Cutting a C₁₂H₁₀ hydrocarbon with one hexagon and one heptagon into fragments: lower bounds in the Hubbard model

The molecule is C₁₂H₁₀, with the SMILES C=C1C=CC=C2C=CC=CC=C21. Its 12 carbons, numbered in that order, have one π orbital each, and the 13 bonds are 1–2–…–12, 2–12 and 6–12. The Hamiltonian is H = −t Σ hᵢⱼ + U Σ nᵢ↑nᵢ↓, where hᵢⱼ = Σσ (c†ᵢσ cⱼσ + h.c.) hops along a bond. Here t = 1 and U = 6, so energies are in units of t.

We bound E₀, the lowest energy of this finite lattice model with 12 π electrons, using interacting pieces of at most seven atoms.

Bounds are rounded outwards (lower ones down, upper ones up). Gaps and percentages come from the printed numbers.

From above, the best determinant found, which breaks spin symmetry with |n↑ − n↓| up to 0.95, gives −3.901 and a Lanczos vector of spin 0 over 853,776 determinants gives E₀ ≤ −5.227, with a hopping energy of −9.60. For a lower bound, put xᵢ = nᵢ − 1 and qᵢ = xᵢ²/2. Since Σxᵢ = 0, the on-site terms equal 6Σqᵢ, and any multiple μΣxᵢ can be subtracted. If H is cut into pieces, E₀ is at least the sum of their lowest eigenvalues, each taken over all electron numbers N and spins S (Anderson's bound).

Start with the hexagons and heptagons with linking pieces. A linking piece is a bond that those rings miss, with its neighbours if that makes at most six. Each term is shared equally among those of the three pieces that contain it. Here μ = 0.

piece | how many | N, S | energy ≥
−h₁₂ − (1/2)(h₂₃ + h₂,₁₂) + 6q₁ + 3(q₂ + q₃) + 2q₁₂ | 1 | 4, 1 | −0.986
−(1/2)(h₂₃ + h₂,₁₂ + h₆,₁₂) − (h₃₄ + h₄₅ + h₅₆) + 3(q₂ + q₃ + q₆) + 6(q₄ + q₅) + 2q₁₂ | 1 | 6, 0 | −2.356
−(h₆₇ + h₇₈ + h₈₉ + h₉,₁₀ + h₁₀,₁₁ + h₁₁,₁₂) − (1/2)h₆,₁₂ + 3q₆ + 6(q₇ + q₈ + q₉ + q₁₀ + q₁₁) + 2q₁₂ | 1 | 7, 1/2 | −3.056

So E₀ ≥ −0.986 − 2.356 − 3.056 = −6.398. The pieces' ground states disagree: ⟨h₂,₁₂⟩ is 0.60 in {1, 2, 3, 12} but 1.15 in {2, 3, 4, 5, 6, 12} (the trial state has 0.60), and ⟨q₃⟩ is 0.019 in {1, 2, 3, 12} but 0.084 in {2, 3, 4, 5, 6, 12} (the trial state has 0.059). Moving a little of a term to the piece where it contributes the higher energy raises the sum.

The next table tunes the shares, then adds a free-electron piece that spans the whole graph (its minimum is −Σ|one-electron levels|), and then lets overlapping pieces trade terms Sᵢ·Sⱼ, xᵢxⱼ and longer hops that cancel in the sum. Each entry has its own tuned μ. A piece that lies inside a larger one is dropped.

pieces | how many | atoms in each | equal | tuned | free piece | trades | gap/hopping energy | seconds
bonds | 13 | 2 | −13.74 | −13.63 | −11.58 | −11.58 | 66% | 3.6
stars (an atom and its neighbours) | 11 | 3–4 | −7.99 | −6.66 | −6.66 | −6.58 | 14% | 4.8
connected triples | 17 | 3 | −8.69 | −7.57 | −7.57 | −7.52 | 24% | 5.8
hexagons and heptagons with linking pieces | 3 | 4–7 | −6.40 | −6.04 | −6.04 | −5.99 | 7.9% | 67
connected sets of four | 25 | 4 | −8.56 | −6.32 | −6.32 | −6.14 | 9.5% | 31
bonds with all their neighbours | 12 | 4–6 | −7.70 | −6.13 | −6.13 | −5.96 | 7.6% | 34

For the bonds with all their neighbours, the three steps remove 63%, 0% and 7% of the equal shares' gap.

Here is a whole certificate on the hexagons and heptagons with linking pieces, with the shares from the column “tuned” rounded. Here μ = 0. A piece's slack is its mean in the trial state less its bound.

piece | copies | N, S | energy ≥ | slack
−(h₁₂ + h₂,₁₂) − 0.5h₂₃ + 6q₁ + 6.1q₂ − 0.1q₃ + 2.2q₁₂ | 1 | 3, 1/2 or 5, 1/2 | −1.229 | 0.275
−0.5h₂₃ − (h₃₄ + h₄₅ + h₅₆) − 0.2h₆,₁₂ − 0.1q₂ + 6.1q₃ + 6(q₄ + q₅) + 2.7q₆ | 1 | 6, 0 | −1.808 | 0.177
−(h₆₇ + h₇₈ + h₈₉ + h₉,₁₀ + h₁₀,₁₁ + h₁₁,₁₂) − 0.8h₆,₁₂ + 3.3q₆ + 6(q₇ + q₈ + q₉ + q₁₀ + q₁₁) + 3.8q₁₂ | 1 | 7, 1/2 | −3.016 | 0.374

So E₀ ≥ −1.229 − 1.808 − 3.016 = −6.053. The slacks add up to 0.826, which is this certificate's gap, and 45% of that lies in the piece on {6, 7, 8, 9, 10, 11, 12}. The best entry in the table of all the cuts gives −5.96 ≤ E₀ ≤ −5.227.